Whole electrons as constraints: triplet MgSi as its bond stretches, (6e, 8o)

The bond length is set to r = 2.56, 5.1, 6.4 and 8.2 Å. At each point H is the Coulomb Hamiltonian of 6 electrons in the 8 active orbitals of a ³A₂ CASSCF/cc-pVDZ solution, with 10 inner orbitals (6 a₁, 2 b₁, 2 b₂) kept full. This finite model is defined by its integrals in double precision, and its lower bounds say nothing about the continuum.

The active orbitals are rotated to diagonalize their Löwdin population on one side of the bond, A (Mg), assigned to A if that exceeds ½, and made natural within each side. At 8.2 Å, A has orbitals 1 and 2 of these (C2v labels), where outer means beyond the valence shells:
1 (a₁): Mg 3sσ
2 (a₁): Mg 3pσ
3 (a₁): Si 3sσ
4 (b₁): Si 3pπ
5 (b₂): Si 3pπ
6 (a₁): Si 3pσ
7 (b₁): outer Si dπ
8 (b₂): outer Si dπ

E(r) is H's lowest triplet eigenvalue, in millihartree (mEh) from −488.529 hartree, and the stretching energy is E(8.2 Å) − E(2.56 Å). Do the density-matrix lower bounds share out fractions of an electron, and what does it buy to forbid that?

Energy bounds are rounded outwards (lower ones down, upper ones up). The gaps and percentages that follow come from the printed numbers, and are rounded up where marked ≤.

⟨H⟩ is linear in the one- and two-electron density matrices (the moments), so its minimum under conditions that every state obeys is a lower bound, here certified in interval arithmetic. The minimizing moments are called the optimum. With annihilators a, occupations n = a†a and their total N, ⟨B†B⟩ ≥ 0 for any linear combination B of monomials aa (D), a†a† (Q) or a†a (G). For aaa (T1) or a†aa (T2), the three-electron terms cancel in ⟨B†B + BB†⟩ ≥ 0. With S_z = S = 1, the sum rules are ⟨X(N↑ − 4)⟩ = ⟨X(N↓ − 2)⟩ = ⟨XS₊⟩ = 0 for X = 1 or a†a.

A count K, meaning a sum of occupations with integer coefficients, has integer eigenvalues, so ⟨(K − j)(K − j − 1)⟩ ≥ 0 for every whole j. This cut is linear in the moments. It says that if ⟨K⟩ has the fractional part f, then K's variance is at least f(1 − f), where G only asks for 0.

Full CI gives a numerically exact trial state Ψ, and a stretching energy of 32.325 mEh. Each lower bound below is followed by its gap to the trial energy, as a share of that. N_A counts the active electrons on A, and is listed by its mean and variance (rounded and uncertified). A ! marks a variance that no state could have.
r | E ≤ | N_A in Ψ | E ≥ by DQG | its N_A | E ≥ by DQG+T1+T2 | its N_A
2.56 Å | −0.115 | 2.528, 0.599 | −11.78 (36%) | 2.541, 0.537 | −0.563 (1.4%) | 2.529, 0.595
5.1 Å | 31.752 | 1.998, 0.006 | 30.118 (5.1%) | 1.992, 0.007 | 31.740 (0.037%) | 1.998, 0.006
6.4 Å | 32.123 | 2.000, 0.000 | 30.776 (4.2%) | 1.997, 0.001 ! | 32.120 (0.0093%) | 2.000, 0.000
8.2 Å | 32.210 | 2.000, 0.000 | 30.925 (4.0%) | 1.999, 0.000 | 32.208 (≤ 0.0062%) | 2.000, 0.000
At 8.2 Å neither optimum clearly breaks the cut for N_A, but other counts can still be too sharp. (A's number of orbitals is 2 at 8.2 Å but 4 at 2.56 Å, which shifts N_A between rows by itself.)

At 8.2 Å, Ψ has the leading weights |20211000⟩ 0.927, |02211000⟩ 0.037, |20011200⟩ 0.018, |20101110⟩ 0.0074 (digits are occupations), and the mean occupations 1.92, 0.08, 1.94, 0.99, 0.99, 0.05, 0.01, 0.01. The DQG optimum has 1.92, 0.08, 1.94, 0.99, 0.99, 0.07, 0.01, 0.01. A search over coefficients 0 and ±1 now adds, at first one at a time, cuts that are violated by over 0.001 (n with no arrow counts both spins). Each line describes the optimum under the cuts above it, only the first few are shown, and a sum marked ≈ was taken before rounding. From DQG, each line's cut is the best of up to six tried.

From DQG, where E ≥ 30.925:
K = n₁ + n₂ − n₃↓ has the mean 1.0335 and the variance 0.0285, below 0.0335×0.9665 = 0.0324 (in Ψ, 1.0340 and 0.0328). Imposing ⟨(K − 1)(K − 2)⟩ ≥ 0 gives E ≥ 30.952, with 2.1% of the gap closed.
K = N_A = n₁ + n₂ has the mean 1.9973 and the variance 0.0004, below 0.9973×0.0027 = 0.0027 (in Ψ, 2.0000 and 0.0000). Imposing ⟨(K − 1)(K − 2)⟩ ≥ 0 gives E ≥ 31.022, with 7.5% of the gap closed so far.
K = n₃ + n₆ + n₇↑ + n₈↑ − n₁ − n₂ has the mean 0.0230 and the variance 0.0167, below 0.0230×0.9770 = 0.0225 (in Ψ, 0.0112 and 0.0147). Imposing ⟨K(K − 1)⟩ ≥ 0 gives E ≥ 31.037, with 8.7% of the gap closed so far.
K = n₁↑ + n₂↑ + n₃↑ has the mean 1.9802 and the variance 0.0165, below 0.9802×0.0198 = 0.0194 (in Ψ, 1.9787 and 0.0208). Imposing ⟨(K − 1)(K − 2)⟩ ≥ 0 gives E ≥ 31.054, with 10% of the gap closed so far.
K = n₁ + n₂ − n₃↑ has the mean 1.0222 and the variance 0.0199, below 0.0222×0.9778 = 0.0217 (in Ψ, 1.0213 and 0.0208). Imposing ⟨(K − 1)(K − 2)⟩ ≥ 0 gives E ≥ 31.069, with 11% of the gap closed so far.

At 5.1 Å, the orbitals are 1 [Mg 3sσ, a₁], 2 [Mg 3pσ, a₁], 3 [Si 3sσ, a₁], 4 [Si 3pπ, b₁], 5 [Si 3pπ, b₂], 6 [Si 3pσ, a₁], 7 [outer Si dπ, b₁] and 8 [outer Si dπ, b₂], with the first 2 on A. Ψ has the leading weights |20211000⟩ 0.921, |02211000⟩ 0.037, |20011200⟩ 0.018, |20101110⟩ 0.0074, and the mean occupations 1.92, 0.08, 1.94, 0.99, 0.99, 0.06, 0.01, 0.01. The DQG optimum has 1.91, 0.08, 1.94, 0.99, 0.99, 0.07, 0.01, 0.01.

From DQG, where E ≥ 30.118:
K = n₃ + n₆ + n₇↑ + n₈↑ has the mean 2.0295 and the variance 0.0257, below 0.0295×0.9705 = 0.0286 (in Ψ, 2.0131 and 0.0202). Imposing ⟨(K − 2)(K − 3)⟩ ≥ 0 gives E ≥ 30.127, with 0.6% of the gap closed.
K = n₃↑ + n₆↑ − n₁↓ has the mean 0.0631 and the variance 0.0544, below 0.0631×0.9369 = 0.0591 (in Ψ, 0.0451 and 0.0473). Imposing ⟨K(K − 1)⟩ ≥ 0 gains next to nothing.
K = n₁ + n₂↑ has the mean 1.9526 and the variance 0.0438, below 0.9526×0.0474 = 0.0452 (in Ψ, 1.9582 and 0.0417). Imposing ⟨(K − 1)(K − 2)⟩ ≥ 0 gives E ≥ 30.141, with 1.4% of the gap closed so far.

The lower bounds after up to 27 such cuts each (at most 12 a round), with the share of each gap that the cut for N_A alone closes, and that all of them close (– if the search found none violated by over 0.001 at the start, or there was no gap):
r | DQG and cuts | N_A alone | all cuts | DQG+T1+T2 and cuts | N_A alone | all cuts
2.56 Å | −11.78 (36%) | – | – | −0.563 (1.4%) | – | –
5.1 Å | 30.151 (5.0%) | – | 2.0% | 31.740 (0.037%) | – | –
6.4 Å | 30.895 (3.8%) | 2.6% (E ≥ 30.811) | 8.8% | 32.120 (0.0093%) | – | –
8.2 Å | 31.074 (3.5%) | – | 12% | 32.208 (≤ 0.0062%) | – | –

At 8.2 Å, DQG with cuts (32 s, the whole search included) is still looser than DQG+T1+T2 without (12 s). In this orbital space the stretching energy is at least 30.925 − (−0.115) = 31.04 mEh by DQG, and at least 32.208 − (−0.115) = 32.323 by DQG+T1+T2.